Moment hierarchy for a Kitaev–Heisenberg-type model on the square-hexagon-dodecagon lattice, K = (1, 1, 1), J = 0.1

Spins 1/2 with Pauli matrices σ = (X, Y, Z) sit on the infinite square-hexagon-dodecagon lattice (4.6.12). Its 2D cell has twelve sites (A1 to A12), and A11(−1,0) is A11 shifted by (−1,0) cells. Each cell's 18 bonds form three symmetry classes:
class 1, K₁ = 1: x-bonds A1–A2, A3–A5, A6–A7; y-bonds A4–A9, A8–A12, A10–A11 (making dimers)
class 2, K₂ = 1: z-bonds A1–A12, A2–A8, A3–A4, A5–A9, A6–A11, A7–A10 (making dimers)
class 3, K₃ = 1: x-bonds A4–A11(−1,0), A8–A9(0,1), A10–A12(1,−1); y-bonds A1–A3, A2–A6, A5–A7 (making dimers)
H = Σ K σᵞᵢσᵞⱼ + J Σ σᵢ·σⱼ counts each bond once, with J = 0.1. Here γ is the bond's own axis. Bound the ground-state energy per site, e.

Bounds and proved ranges are rounded outwards (lower ends down, upper ends up). Gaps and percentages come from the printed numbers.

Let k₁, k₂, k₃ be the means of ⟨σᵞσᵞ⟩ over each class and c₁, c₂, c₃ those of ⟨σ·σ⟩ over each class. Then e = 0.5 k₁ + 0.5 k₂ + 0.5 k₃ + 0.05 c₁ + 0.05 c₂ + 0.05 c₃. A symmetry that permutes the bonds' axes permutes X, Y and Z with them, by a rotation that includes time reversal if the permutation is odd. One bond is diagonal in Bell states, with levels −1.3, −0.9, 1.1, 1.1. Term by term, e ≥ −(3/2) × 1.3 = −1.9500.

Any state bounds e from above. These repeat a unit along the given cell vectors, perhaps with commuting or disjoint gates on top, so that interval arithmetic can evaluate them on the infinite lattice.
optimized unit | repeated by | e ≤
twelve unentangled spins | (1,0) (0,1) | −0.65 + 10⁻⁶
twelve spins with 18 commuting gates exp(−iθSᶻSᶻ), one a bond, in local axes | (1,0) (0,1) | −0.9182
two 12-site clusters | (1,0) (1,−2) | −0.9633
two 12-site clusters joined by four 4-site gates | (1,0) (1,−2) | −0.9807

The matrix ⟨P†Q⟩ over any list of operators is positive semidefinite in every state. A ground state averaged over symmetries keeps its energy, so entries can be equated under translations and 12 point operations, and many vanish or coincide by spin symmetries and time reversal. Optimizing over the remaining entries, or moments, is a semidefinite program, whose dual certificate is verified in interval arithmetic. The list is centred on A1, with 1 included, and reach is the sum of an operator's sites' distances from the centre, in bonds. For example, with A1, A2, A12, A3 as sites 0 to 3, the matrix's real part includes
P \ Q | X₀ | X₁ | X₂ | iZ₀Y₂ | iZ₀Y₃
X₀ | 1 | k₁ | ⟨X₀X₂⟩ | ⟨X₀X₂⟩ | k₃
X₁ | k₁ | 1 | ⟨X₁X₂⟩ | 0 | 0
X₂ | ⟨X₀X₂⟩ | ⟨X₁X₂⟩ | 1 | −k₂ | 0
iZ₀Y₂ | ⟨X₀X₂⟩ | 0 | −k₂ | 1 | ⟨Y₂Y₃⟩
iZ₀Y₃ | k₃ | 0 | 0 | ⟨Y₂Y₃⟩ | 1

rung | operators added (how many) | moments | e ≥ | relative gap to −0.9807 | seconds
1 | X, Y, Z to reach 1 (12); H's own bond strings to reach 1 (9) | 16 | −1.1259 | 15% | <0.1
2 | X, Y, Z to reach 3 (48); H's own bond strings to reach 3 (27) | 227 | −1.1259 | 15% | <0.1
3 | other Pauli strings on bonds to reach 3 (54) | 396 | −1.0639 | 8.5% | <0.1
4 | products of spins two steps apart to reach 2 (72) | 921 | −1.0523 | 7.3% | 0.3
5 | three-spin products to reach 2 (81) | 1026 | −1.0469 | 6.8% | 0.5
6 | H's own bond strings to reach 5 (54); other Pauli strings on bonds to reach 7 (180); three-spin products to reach 5 (351) | 6438 | −1.0233 | 4.3% | 65
Three-spin products live on connected triples.

Starting from rung 5's −1.0469, each group of operators is either dropped or extended by one shell, and the extensions' gains were used to choose rung 6:
operators | e ≥ if dropped | next reach (how many) | moments | e ≥ if extended
X, Y, Z | −1.0737 | 4 (75) | 1652 | −1.0449
H's own bond strings | −1.0472 | 5 (54) | 1509 | −1.0437
other Pauli strings on bonds | −1.0706 | 5 (108) | 1663 | −1.0360
products of spins two steps apart | −1.0562 | 4 (189) | 2691 | −1.0433
three-spin products | −1.0523 | 3 (243) | 1467 | −1.0341
Dropping X, Y, Z costs most, 0.0268 or 40% of that rung's gap. Of the extensions that were run, that of three-spin products gains most, 0.0128 or 19% of that rung's gap.

Rung 6 raises the −1.9500 found by hand to −1.0233, with a separate certificate that isn't printed. So −1.0233 ≤ e ≤ −0.9807, which is 0.3307 to 0.3733 below the unentangled state's −0.65. Diagonalizing 12 sites with periods (1,0) (0,1) gives an uncertified −1.0164. Minimizing and maximizing a mean under rung 5 and e ≤ −0.9807 bounds it too.
symmetry-averaged mean | rung 6, uncertified | best trial state | proved range
k₁ | −0.561 | −0.621 | −0.818 to −0.242
k₂ | −0.547 | −0.549 | −0.831 to −0.222
k₃ | −0.498 | −0.387 | not run
c₁ | −1.703 | −2.016 | not run
c₂ | −1.378 | −1.249 | not run
c₃ | −1.327 | −0.774 | −2.395 to 0.110

At other values of J, rung 5 and a state with commuting gates, its repeating unit and angles chosen afresh for each row, give these bounds, beside some of the rung's uncertified means:
J | e ≥ | e ≤ | relative gap | c₁ | c₂ | c₃
−0.5 | −1.1178 | −1.0382 | 7.7% | 0.61 | 0.15 | 0.71
−0.3 | −0.9778 | −0.9021 | 8.4% | 0.56 | 0.07 | 0.69
−0.1 | −0.8645 | −0.7749 | 12% | 0.38 | −0.02 | 0.46
0.3 | −1.5072 | −1.3261 | 14% | −1.62 | −1.55 | −1.49
0.5 | −1.9746 | −1.7382 | 14% | −1.61 | −1.58 | −1.49
0.9 | −2.9137 | −2.5660 | 14% | −1.61 | −1.60 | −1.49